Which solvable potential comes closest to an ion with a frozen exponential core?

In the continuum in three dimensions, H = −½∇² + V(r) in atomic units, with V(r) = −3/r − 2(1/r + 6)e^(−12r). With n radial nodes, bound the levels (n = 0, ℓ = 0), (n = 1, ℓ = 0), (n = 0, ℓ = 2) and (n = 1, ℓ = 1) by pointwise comparison with solvable potentials. Errors, in brackets, are relative to the binding energy.

Bounds are rounded outwards (lower ones down, upper ones up). Errors and the gap come from the printed numbers.

Let U be V plus the centrifugal term. If U − W ≥ c everywhere, min–max puts each level above c plus W's level, and U − W ≤ c puts it below. Each c is proved in interval arithmetic, for rounded parameters. Only some of the forms tried are listed. On each side the last is the best, leaving aside any that barely improves on a simpler one. Errors are measured from the middle of the node count's interval.

For n = 0, ℓ = 0, U = −3/r − 2(1/r + 6)e^(−12r), and a validated node count gives −6.089 < E < −6.088.
- The Kratzer form, W = ½[s(s − 1)/r² − b/r], has the level ½[−b²/(2n + 2s)²]. With s = 0.84 and b = 6.6: W = −0.0672/r² − 3.3/r and U − W ≥ 0, tightest at r ≈ 0.089 and ∞. Adding ½[−(6.6/1.68)²] ≈ −7.717 gives E ≥ −7.72 (27%).
- The Eckart form, W = ½[s(s − 1)α²/sinh²(αr) − bα coth(αr)], has the level ½[−b²/(2n + 2s)² − α²(n + s)²] if b > 2α(n + s)². With α = 2.6, s = 0.97 and b = 8.99: W = −0.098358/sinh²(2.6r) − 11.687 coth(2.6r) and U − W ≥ 7.446, tightest at r ≈ 0.063 and 0.39. Adding ½[−(8.99/1.94)² − 2.522²] ≈ −13.917 gives E ≥ −6.48 (6.4%).
- The oscillator form, W = ½[s(s − 1)/r² + b²r²], has the level ½[b(4n + 2s + 1)]. With s = 1 and b = 2.64: W = 3.4848r² and U − W ≤ −5.961, tightest at r ≈ 0.76. Adding ½[2.64·3] ≈ 3.960 gives E ≤ −2.00 (67%).
- Coulomb, with s = 1 and b = 7.53: W = −3.765/r and U − W ≤ 2.074, tightest at r ≈ 0.27. Adding ½[−(7.53/2)²] ≈ −7.088 gives E ≤ −5.01 (18%).
- From above, the search found no gain from moving s away from 1 in the Coulomb and oscillator forms.
The gap is 24%. This is how far the two best curves lie from U:
r | 0.067 | 0.16 | 0.34 | 0.61 | 1
probability inside r | 2% | 15% | 51% | 85% | 98%
Eckart, below | 0.02 | 0.44 | 0.02 | 0.35 | 1.37
Coulomb, above | 9.39 | 0.88 | 0.13 | 0.83 | 1.31

For n = 1, ℓ = 0, U = −3/r − 2(1/r + 6)e^(−12r), and a validated node count gives −1.281 < E < −1.280.
- Kratzer, with s = 0.72 and b = 5.95: W = −0.1008/r² − 2.975/r and U − W ≥ −0.002, tightest at r ≈ 0.12 and 8.1. Adding ½[−(5.95/3.44)²] ≈ −1.496 gives E ≥ −1.50 (17%).
- Eckart, with α = 0.44, s = 0.87 and b = 6.96: W = −0.01094808/sinh²(0.44r) − 1.5312 coth(0.44r) and U − W ≥ 0.666, tightest at r ≈ 0.083 and 1.6. Adding ½[−(6.96/3.74)² − 0.8228²] ≈ −2.070 gives E ≥ −1.41 (10%).
- Coulomb, with s = 1 and b = 6: W = −3/r and U − W ≤ 0, tightest at r = ∞. Adding ½[−(6/4)²] ≈ −1.125 gives E ≤ −1.12 (13%).

For n = 0, ℓ = 2, U = −3/r − 2(1/r + 6)e^(−12r) + 3/r², and a validated node count gives −0.5000205 < E < −0.5000204.
- Kratzer, with s = 2.95 and b = 5.83: W = 2.87625/r² − 2.915/r and U − W ≥ −0.0146, tightest at r ≈ 2.9. Adding ½[−(5.83/5.9)²] ≈ −0.48821 gives E ≥ −0.5029 (0.58%).
- Oscillator, with s = 3 and b = 0.206: W = 3/r² + 0.021218r² and U − W ≤ −1.0883, tightest at r ≈ 4.1. Adding ½[0.206·7] ≈ 0.7210 gives E ≤ −0.367 (27%).
- Coulomb, with s = 3 and b = 6: W = 3/r² − 3/r and U − W ≤ 0, tightest at r = ∞. Adding ½[−(6/6)²] ≈ −0.5000000 gives E ≤ −0.500000 (0.0041%).

For n = 1, ℓ = 1, U = −3/r − 2(1/r + 6)e^(−12r) + 1/r², and a validated node count gives −0.50226 < E < −0.50225.
- Kratzer, with s = 1.92 and b = 5.84: W = 0.8832/r² − 2.92/r and U − W ≥ −0.0137, tightest at r ≈ 2.9. Adding ½[−(5.84/5.84)²] ≈ −0.5000 gives E ≥ −0.514 (2.3%).
- Oscillator, with s = 2 and b = 0.096: W = 1/r² + 0.004608r² and U − W ≤ −0.6541, tightest at r ≈ 6.9. Adding ½[0.096·9] ≈ 0.4320 gives E ≤ −0.222 (56%).
- Coulomb, with s = 2 and b = 6: W = 1/r² − 3/r and U − W ≤ 0, tightest at r = ∞. Adding ½[−(6/6)²] ≈ −0.50000 gives E ≤ −0.5000 (0.45%).

By these comparisons, the step from (n = 1, ℓ = 1) up to (n = 0, ℓ = 2) is between −0.003 and 0.014, which leaves their order open.